22 free fermions in a polyomino of 15 squares

· A B C D ·
E F G H I J
K L M N O ·

A to O are unit squares. Spinless fermions fill the lowest 22 levels λₙ of the continuum −∇² in their union, which has hard walls. Bound each level and the total energy. How sharp is Yang's inequality?

Bounds are rounded outwards (lower ones down, upper ones up). Gaps and percentages come from the printed bounds.

With area 15, the Li–Yau bound on the sum is 2π×22²/15 ≥ 202.7. Cutting the region into rectangles, and freeing each side that isn't entirely wall, lowers every level. A rectangle's levels are π² times the sum of (half-waves/length)² along x and y:

piece | size | hard on | levels/π²
ABCDFGHILMNO | 4×3 | bottom, top | 0 + (1/3)² = 1/9; (1/4)² + (1/3)² = 25/144; (1/2)² + (1/3)² = 13/36; 0 + (2/3)² = 4/9; (1/4)² + (2/3)² = 73/144; (3/4)² + (1/3)² = 97/144; (1/2)² + (2/3)² = 25/36; 0 + 1 = 1; (3/4)² + (2/3)² = 145/144; (1/4)² + 1 = 17/16; 1 + (1/3)² = 10/9; (1/2)² + 1 = 5/4; 1 + (2/3)² = 13/9; (3/4)² + 1 = 25/16; (5/4)² + (1/3)² = 241/144; 0 + (4/3)² = 16/9; (1/4)² + (4/3)² = 265/144; 1 + 1 = 2; (5/4)² + (2/3)² = 289/144; too high: (1/2)² + (4/3)² = 73/36
EK | 1×2 | left, bottom, top | (1/2)² + (1/2)² = 1/2; (1/2)² + 1 = 5/4; too high: (1/2)² + (3/2)² = 5/2
J | 1×1 | right, bottom, top | (1/2)² + 1 = 5/4; too high: (3/2)² + 1 = 13/4

Hard partitions raise every level:

piece | size | levels/π²
ABCDFGHILMNO | 4×3 | (1/4)² + (1/3)² = 25/144; (1/2)² + (1/3)² = 13/36; (1/4)² + (2/3)² = 73/144; (3/4)² + (1/3)² = 97/144; (1/2)² + (2/3)² = 25/36; (3/4)² + (2/3)² = 145/144; (1/4)² + 1 = 17/16; 1 + (1/3)² = 10/9; (1/2)² + 1 = 5/4; 1 + (2/3)² = 13/9; (3/4)² + 1 = 25/16; (5/4)² + (1/3)² = 241/144; (1/4)² + (4/3)² = 265/144; 1 + 1 = 2; (5/4)² + (2/3)² = 289/144; (1/2)² + (4/3)² = 73/36; (3/4)² + (4/3)² = 337/144; (3/2)² + (1/3)² = 85/36; (5/4)² + 1 = 41/16; too high: (3/2)² + (2/3)² = 97/36
EK | 1×2 | 1 + (1/2)² = 5/4; 1 + 1 = 2; too high: 1 + (3/2)² = 13/4
J | 1×1 | 1 + 1 = 2; too high: 1 + 2² = 5

Crouzeix–Raviart levels μₙ on triangles of diameter at most h give 1/λₙ ≤ 1/μₙ + (0.1893h)² (Liu). This proves λ₂₅ ≥ 26.5, which lets the Lehmann–Goerisch method turn 24 piecewise polynomial Ritz functions into lower bounds. Level by level, there are four lower bounds and two upper ones:

n | ≥ cut | ≥ enclosing 6×3 box | ≥ Liu | ≥ Lehmann | ≤ Ritz | ≤ partitioned
1 | 1.09 | 1.37 | 1.57 | 1.5838 | 1.5839 | 1.72
2 | 1.71 | 2.19 | 2.93 | 2.9576 | 2.9577 | 3.57
3 | 3.56 | 3.56 | 4.67 | 4.6959 | 4.6960 | 5.01
4 | 4.38 | 4.66 | 5.09 | 5.1271 | 5.1272 | 6.65
5 | 4.93 | 5.48 | 6.51 | 6.5673 | 6.5674 | 6.86
6 | 5.00 | 5.48 | 7.33 | 7.4009 | 7.4010 | 9.94
7 | 6.64 | 6.85 | 9.38 | 9.5010 | 9.5011 | 10.49
8 | 6.85 | 7.95 | 10.10 | 10.2109 | 10.2110 | 10.97
9 | 9.86 | 8.77 | 10.34 | 10.4419 | 10.4420 | 12.34
10 | 9.93 | 10.14 | 11.65 | 11.7785 | 11.7786 | 12.34
11 | 10.48 | 10.96 | 12.44 | 12.6173 | 12.6174 | 14.26
12 | 10.96 | 10.96 | 13.50 | 13.6895 | 13.6896 | 15.43
13 | 12.33 | 11.24 | 14.44 | 14.6541 | 14.6542 | 16.52
14 | 12.33 | 12.33 | 15.55 | 15.7896 | 15.7898 | 18.17
15 | 12.33 | 14.25 | 16.61 | 16.8615 | 16.8618 | 19.74
16 | 14.25 | 14.25 | 17.85 | 18.0878 | 18.0888 | 19.74
17 | 15.42 | 14.53 | 18.67 | 19.0101 | 19.0107 | 19.74
18 | 16.51 | 16.72 | 19.35 | 19.7391 | 19.7393 | 19.81
19 | 17.54 | 17.82 | 19.43 | 19.7560 | 19.7574 | 20.02
20 | 18.16 | 17.82 | 20.67 | 21.0695 | 21.0715 | 23.10
21 | 19.73 | 18.64 | 21.92 | 22.3740 | 22.3768 | 23.31
22 | 19.80 | 18.64 | 23.43 | 23.9888 | 23.9927 | 25.30

Below, bracketing sums the cut and partitioned columns, and the finer Liu row and the last row sum theirs. The other rows are separate runs. Rows with a polynomial degree use Lehmann–Goerisch and Ritz, on meshes that are plain or graded towards the re-entrant corners. Liu's totals are compared with the last upper bound.

method | size | total ≥ | total ≤ | gap/upper | time
bracketing | 3 and 3 pieces | 233 | 316 | 26% | –
Liu, h = 0.50 | 342 edges | 232.3 | – | 19% | 50 ms
Liu, h = 0.13 | 5688 edges | 283.4 | – | 1.6% | 0.8 s
degree 2 | 103 functions | no bound, as Ritz value 24 is 29.66 | 314.0 | – | 8 ms
degree 3 | 244 functions | 276 | 290 | 4.8% | 30 ms
degree 3, graded | 550 functions | 280.7 | 289.2 | 2.9% | 50 ms
degree 5, graded | 2446 functions | 287.902 | 287.916 | 0.0049% | 0.2 s

In the plane, Yang's second inequality limits each level to three times the mean of those before it. For n = 2 to 22, the Ritz values make that at most 4.76, 6.82, 9.24, 10.8, 12.6, 14.2, 16.3, 18.1, 19.5, 21.1, 22.7, 24.2, 25.7, 27.3, 28.8, 30.4, 32.0, 33.5, 34.9, 36.3, 37.8. It comes closest at n = 3, where Lehmann's bound is 69% of the limit.